Lowest level of a bridge between two quantum wells with 350 meV barriers

In this cross-section the outer rectangles reach to infinity. The inner columns are 4, 6 and 4 nm wide, and the inner row is 6 nm high.

  1   [2]   3   [4]   5
  6   [7]  [8]  [9]  10
 11  [12]  13  [14]  15

Brackets mark the well material, with V = 0 and effective mass m = 0.067. Elsewhere V = 350 meV and m = 0.1. Bound the lowest level E of −∇·c∇ + V in the plane, where c = (38.1/m) meV·nm², and its binding energy below the continuum of the quantum wells. Then bound the probabilities of some well-occupied rectangles.

Bounds, including those on the binding energy and probabilities, are rounded outwards (lower ones down, upper ones up). Gaps, binding energies and the probabilities' ranges come from the printed bounds.

In meV and nm, c = 568.7 in the well and 381.0 outside. Motion along any one column or row costs at least that line's one-dimensional lowest level ε.

line | well widths | ε ≥
column 1, 6, 11 | no well | 350
column 2, 7, 12 | unbounded | 0
column 3, 8, 13 | 6 nm | 67.4
column 4, 9, 14 | unbounded | 0
column 5, 10, 15 | no well | 350
row 1, 2, 3, 4, 5 | 4 nm and 4 nm | 109.4
row 6, 7, 8, 9, 10 | 14 nm | 19.1
row 11, 12, 13, 14, 15 | 4 nm and 4 nm | 109.4

The outermost lines put the continuum's edge between 109.441 and 109.442. With ε as the potential along the other axis, and the smaller c throughout, the adiabatic bound is E ≥ 51.5 by columns and 53.6 by rows. Hard walls around a 14×6 nm rectangle give E ≤ 568.7×29π²/882 ≤ 184.6, too high to show binding.

Hersch's method gives each shared border its own number p, and adds p∫ψ² over that border to the energy on one side and −p∫ψ² on the other, which changes nothing in total. Each rectangle then separates into intervals with these Robin coefficients at their ends (c∂ψ/∂n + pψ = 0), and E is at least the lowest rectangle's level. The table gives each interval's two coefficients and its ground state, with rounded constants and coordinates measured within the rectangle, and adds up the exact levels, each rounded down.

rectangle | x ends: ground state | y ends: ground state | level ≥
1 | (open, −320): exp(0.840x) | (−50, open): exp(−0.131y) | 350 − 268.8 − 6.6 = 74.6
2 | (320, 170): cos(0.399x − 0.95) | (−115, open): exp(−0.202y) | 90.6 − 23.3 = 67.3
3 | (−170, −170): cosh(0.495x − 1.5) | (−265, open): exp(−0.696y) | 350 − 93.2 − 184.4 = 72.4
4 | (170, 320): cos(0.399x − 0.64) | (−115, open): exp(−0.202y) | 90.6 − 23.3 = 67.3
5 | (−320, open): exp(−0.840x) | (−50, open): exp(−0.131y) | 350 − 268.8 − 6.6 = 74.6
6 | (open, −335): exp(0.879x) | (50, 50): cos(0.196y − 0.59) | 350 − 294.6 + 14.6 = 70.0
7 | (335, −25): sin(0.249x + 0.40) | (115, 115): cos(0.236y − 0.71) | 35.2 + 31.6 = 66.8
8 | (25, 25): cos(0.118x − 0.36) | (265, 265): cos(0.322y − 0.97) | 7.9 + 58.9 = 66.8
9 | (−25, 335): sin(0.249(4−x) + 0.40) | (115, 115): cos(0.236y − 0.71) | 35.2 + 31.6 = 66.8
10 | (−335, open): exp(−0.879x) | (50, 50): cos(0.196y − 0.59) | 350 − 294.6 + 14.6 = 70.0
11 | (open, −320): exp(0.840x) | (open, −50): exp(0.131y) | 350 − 268.8 − 6.6 = 74.6
12 | (320, 170): cos(0.399x − 0.95) | (open, −115): exp(0.202y) | 90.6 − 23.3 = 67.3
13 | (−170, −170): cosh(0.495x − 1.5) | (open, −265): exp(0.696y) | 350 − 93.2 − 184.4 = 72.4
14 | (170, 320): cos(0.399x − 0.64) | (open, −115): exp(0.202y) | 90.6 − 23.3 = 67.3
15 | (−320, open): exp(−0.840x) | (open, −50): exp(0.131y) | 350 − 268.8 − 6.6 = 74.6

Hence E ≥ 66.8, set by rectangles 7, 8 and 9. Subdividing tightens this. Each row below uses the optimal p on its grid for the lower bound, and Rayleigh–Ritz with piecewise biquadratic functions for the upper one. Those end in exponential tails.

parts per inner side | per open side | numbers p | lower | upper | gap/binding | time
1 | 1 | 22 | 67.39 | 76.92 | 24% | 5 ms
2 | 2 | 104 | 68.80 | 70.38 | 4.0% | 10 ms
4 | 4 | 448 | 69.58 | 69.99 | 1.0% | 30 ms
8 | 8 | 1856 | 69.84 | 69.95 | 0.28% | 0.1 s
16 | 17 | 8068 | 69.911 | 69.938 | 0.068% | 0.9 s

It binds by 39.503 to 39.531 meV (the table divides by the first), where the adiabatic bound allows 55.9 and the certificate 42.7.

Add a potential ±v where the ground state has probability P. As a trial state it gives E(±v) ≤ E ± vP, so with E ≤ 69.938, Hersch's lower bounds on E(+v) and E(−v) confine P.

place | v | E(+v) ≥ | E(−v) ≥ | proved range of P | best trial state
8 | 5 | 71.976 | 67.625 | 40.7% to 46.3% | 43.5%
7 | 5 | 70.668 | 68.933 | 14.6% to 20.1% | 17.4%
2 | 5 | 70.017 | 69.646 | 1.5% to 5.9% | 3.7%
the barrier | 5 | 70.191 | 69.485 | 5.0% to 9.1% | 7.1%